Testing the harmonic approximation for a quartic single well

(a) A particle on the line has H = −d²/dx² + V with V = x⁴/2 + x³/4 (ħ²/2m = 1). E₀ is its lowest energy. Let C be the estimate of E₀ from the harmonic approximation at the minimum of V. Prove or refute the claim E₀ ≥ C.
(b) As in (a), with V = 2x⁴ + x³/4.
(c) As in (a), with V = 9x⁴ + x³/4.

Bounds are rounded outwards (lower ones down, upper ones up), and in the proof C is rounded towards E₀. Gaps and percentages come from the rounded numbers as printed.

(a) V has its least value −27/8192 at x = −3/8, where its second derivative in x is 9/32. So C = −27/8192 + (3/8) = 3045/8192 < 0.372.

For real W(x), integrating ‖ψ′ + Wψ‖² by parts gives H = A†A + U, with A = d/dx + W and U = V + W′ − W². As A†A ≥ 0, E₀ ≥ inf U, and a number lies under U if the difference can be written with no negative term. With W = ax, U = x⁴/2 + x³/4 − a²x² + a, and inf U is largest near a = 0.658. For W = 2x/3,
  W′ = 2/3 and W² = 4x²/9
  U = x⁴/2 + x³/4 − 4x²/9 + 2/3
  U − 11/25 = x⁴/2 + x³/4 − 4x²/9 + 17/75 = (1/2)(x² + x/4 − 3/5)² + (27/224)(x + 28/45)² + 19x²/5040 ≥ 0
so E₀ ≥ 11/25 = 0.44. That exceeds C, so the claim is true here.

Upper bound. The mean energy of any trial state is at least E₀. Take ψ = φ = e^(−3(x + 1/10)²/5), so that ψ′/φ = −6x/5 − 3/25. Averaging over the normalized φ², x is Gaussian with mean −1/10 and variance 5/12, so ⟨x⟩ = −1/10, ⟨x²⟩ = 32/75, ⟨x³⟩ = −63/500 and ⟨x⁴⟩ = 8189/15000. Then
  kinetic = ⟨36x²/25 + 36x/125 + 9/625⟩ = 384/625 − 18/625 + 9/625 = 3/5
  potential = ⟨x⁴/2 + x³/4⟩ = 8189/30000 − 63/2000 = 1811/7500
and E₀ ≤ 3/5 + 1811/7500 = 6311/7500 < 0.842.

So 0.440 ≤ E₀ ≤ 0.842, a gap of 49% of the zero-point energy (0.823). Numerically (uncertified) E₀ ≈ 0.8197. On the same scale the lower bound misses it by 46%, and the upper by 2.7%. C ≈ 0.3717 lies below the numerical E₀ by 54% of that scale.

(b) V has its least value −27/524288 at x = −3/32, where its second derivative in x is 9/128. So C = −27/524288 + (3/16) < 0.188.

With W = ax, U = 2x⁴ + x³/4 − a²x² + a, and inf U is largest near a = 1.20. For W = x,
  W′ = 1 and W² = x²
  U = 2x⁴ + x³/4 − x² + 1
  U − 4/5 = 2x⁴ + x³/4 − x² + 1/5 = 2(x² + x/16 − 3/10)² + (9/128)(x + 8/15)² + 39x²/320 ≥ 0
so E₀ ≥ 4/5 = 0.8. That exceeds C, so the claim is true here.

Upper bound. Take ψ = φ = e^(−7x²/8), so that ψ′/φ = −7x/4. Averaging over the normalized φ², x is Gaussian with mean 0 and variance 2/7, so ⟨x²⟩ = 2/7, ⟨x³⟩ = 0 and ⟨x⁴⟩ = 12/49. Then
  kinetic = ⟨49x²/16⟩ = 7/8
  potential = ⟨2x⁴ + x³/4⟩ = 24/49
and E₀ ≤ 7/8 + 24/49 = 535/392 < 1.365.

So 0.800 ≤ E₀ ≤ 1.365, a gap of 42% of the zero-point energy (1.33). Numerically (uncertified) E₀ ≈ 1.3326. On the same scale the lower bound misses it by 40%, and the upper by 2.4%. C ≈ 0.1874 lies below the numerical E₀ by 86% of that scale.

(c) V has its least value −1/1769472 at x = −1/48, where its second derivative in x is 1/64. So C = −1/1769472 + √(1/128) < 0.09.

With W = ax, U = 9x⁴ + x³/4 − a²x² + a, and inf U is largest near a = 2.05. For W = 2x,
  W′ = 2 and W² = 4x²
  U = 9x⁴ + x³/4 − 4x² + 2
  U − 7/5 = 9x⁴ + x³/4 − 4x² + 3/5 = 9(x² + x/72 − 1/4)² + (5/192)(x + 6/5)² + 17x²/36 ≥ 0
so E₀ ≥ 7/5 = 1.4. That exceeds C, so the claim is true here.

Upper bound. Take ψ = φ = e^(−3x²/2), so that ψ′/φ = −3x. Averaging over the normalized φ², x is Gaussian with mean 0 and variance 1/6, so ⟨x²⟩ = 1/6, ⟨x³⟩ = 0 and ⟨x⁴⟩ = 1/12. Then
  kinetic = ⟨9x²⟩ = 3/2
  potential = ⟨9x⁴ + x³/4⟩ = 3/4
and E₀ ≤ 3/2 + 3/4 = 9/4 = 2.25.

So 1.40 ≤ E₀ ≤ 2.25, a gap of 39% of the zero-point energy. Numerically (uncertified) E₀ ≈ 2.205. On the same scale the lower bound misses it by 37%, and the upper by 2.0%. C ≈ 0.088 lies below the numerical E₀ by 96% of that scale.